The vertical singlet–triplet gap of [NH₂CHCHCHOH]⁺, by partitioning

C₃H₆NO⁺ is the planar all-trans zigzag NH₂–CH–CH–CH–OH, numbered 1 to 5 in that order. Its chain bonds lie in the yz plane at ±30° to +y, with the even atoms towards +z, and all its angles are 120°, with the zigzag continued by the H on O5. It has N1–C2 = 1.32, C2–C3 = 1.41, C3–C4 = 1.38, C4–O5 = 1.30, N–H = 1.01, C–H = 1.09 and O–H = 0.97 Å. Ĥ is the Coulomb Hamiltonian of 6 π electrons (32 more are frozen) in 5 orbitals: π₁² π₂² π₃² of Hartree–Fock (RHF) in cc-pVDZ, and the 2 virtual π combinations closest to the STO-3G space. Its rounded integrals define a finite-basis problem, not the continuum one. Energies are in mEh, with totals counted from E(RHF) = −246.193 Eh. The Fock levels are π₁ −788 (69% on O5), π₂ −722 (59% on N1), π₃ −540 (50% on C3), π₄ −46 (40% on C2) and π₅ 155 (39% on C3). Percentages are uncertified weights of orbitals on atoms and, below, of vectors in excitations i → a of the RHF determinant (only the largest are listed). The active orbitals are then relaxed to minimize the mean energy of the two states below (CASSCF), and keep their names.

Bound G = E(triplet) − E(singlet) between the lowest states of each spin in these orbitals (labels in Cs), from growing sets of perturbatively selected configurations. Bounds are rounded outwards. Widths are taken from the printed bounds; other table entries, intermediate steps and diagnostics use unrounded values.

As an exception, the bounds on G come from the printed bounds on the two energies. The Ritz bound U is rounded up.

Each set starts from the heaviest configuration in its spin's lowest state, as found by an untimed diagonalization. The kept configurations give a Ritz bound U, with residual r. Replacing Ĥ's block among the others by anything smaller gives a lower bound, as a small Schur complement. Two choices are a flat floor q, and a scaled diagonal U + κ(D − U), with D each configuration's mean energy. The best q and κ are found from that whole block, and proved by Cholesky factorizations. For small r, the scaled bound is usually about U − e₂/κ, where e₂ = Σr²/(D − U) is the second-order correction.

The singlet (50 ¹A′ states) starts from RHF's occupations. Its largest second-order terms are 9.40 (π₃² → π₄²), 5.46 (π₃² → π₅²) and 5.22 (π₂² → π₄²). With a residual norm of 175.37 and q = 201, the flat bound is 101.67 − √(99.33² + 175.37²) ≈ −99.9.
kept | ms | U | ‖r‖ | q | flat bound | e₂ | κ | scaled bound | state that limits κ
1 | 6 | 2.4 | 175 | 201 | −99.9 | 33.0 | 0.45 | −60.5 | 27% π₃ → π₄
2 | 5 | −6.8 | 155 | 203 | −89.5 | 21.7 | 0.49 | −48.1 | 64% π₃ → π₄
5 | 5 | −15.1 | 129 | 212 | −76.5 | 14.4 | 0.53 | −41.6 | 60% π₃ → π₄
9 | 6 | −25.0 | 88.4 | 341 | −48.4 | 6.94 | 0.58 | −38.5 | 32% π₂ π₃ → π₄²
15 | 5 | −29.2 | 67.7 | 397 | −42.2 | 3.34 | 0.61 | −35.5 | 28% π₁ π₃ → π₄²
22 | 5 | −32.2 | 45.8 | 465 | −37.3 | 1.30 | 0.72 | −34.2 | 22% π₁ π₃² → π₄² π₅
With 15 kept, the scaled bound is 1.8 under the uncertified −33.664, and the flat one 8.5. Plain U − e₂ is no bound: with 1 kept it gives −30.6, above that −33.664.

The triplet (45 ³A′ states) starts from π₃ → π₄. Its largest second-order terms are 11.9 (π₃ → π₅), 6.64 (π₂ → π₅) and 3.54 (π₂ π₃ → π₄ π₅). With a residual norm of 146.25 and q = 237, the flat bound is 189.67 − √(47.33² + 146.25²) ≈ 35.9.
kept | ms | U | ‖r‖ | q | flat bound | e₂ | κ | scaled bound | state that limits κ
1 | 5 | 142.4 | 146 | 237 | 35.9 | 37.1 | 0.39 | 74.0 | 66% π₂ → π₄
2 | 4 | 131.0 | 144 | 250 | 32.1 | 27.8 | 0.45 | 78.0 | 68% π₂ → π₄
6 | 5 | 121.5 | 121 | 279 | 52.9 | 15.0 | 0.57 | 95.7 | 60% π₁ → π₄
8 | 5 | 118.8 | 117 | 286 | 53.2 | 12.6 | 0.60 | 97.5 | 44% π₂ → π₄
14 | 5 | 108.7 | 63.4 | 287 | 76.4 | 3.97 | 0.65 | 101.9 | 54% π₂ → π₄
20 | 5 | 106.0 | 44.1 | 597 | 101.4 | 1.59 | 0.68 | 103.3 | 21% π₁ π₂ → π₄ π₅
With 14 kept, the scaled bound is 2.2 under the uncertified 104.069, and the flat one 28. Plain U − e₂ is no bound: with 1 kept it gives 105.3, above that 104.069. Ignoring the signs outside the kept 14, as Gershgorin's discs do, would cut κ from 0.65 to 0.21.

Row by row, with the better lower bound, G lies in [71.6, 202.9], [84.8, 179.1], [110.8, 163.1], [122.5, 157.3], [131.1, 144.2] and [135.5, 140.2]. The last is [3.68, 3.82] eV, with a width of 3.4% of the uncertified |G| = 137.7 mEh. In this space the singlet is lower, as row 1 is the first to show.

Varying C4–O5, with new orbitals and about 45% kept:
C4–O5 | singlet | energy | triplet | energy | G
1.10 Å | ¹A′, 97% RHF's occupations | [27.99, 28.70] | ³A′, 97% π₃ → π₄ | [179.6, 181.3] | [150.90, 153.31]
1.30 Å | ¹A′, 95% RHF's occupations | [−34.2, −32.2] | ³A′, 91% π₃ → π₄ | [103.3, 106.0] | [135.5, 140.2]
1.40 Å | ¹A′, 94% RHF's occupations | [−24.9, −22.7] | ³A′, 88% π₃ → π₄ | [107.0, 114.4] | [129.7, 139.3]
1.60 Å | ¹A′, 93% RHF's occupations | [20.7, 23.1] | ³A′, 83% π₃ → π₄ | [149.8, 153.4] | [126.7, 132.7]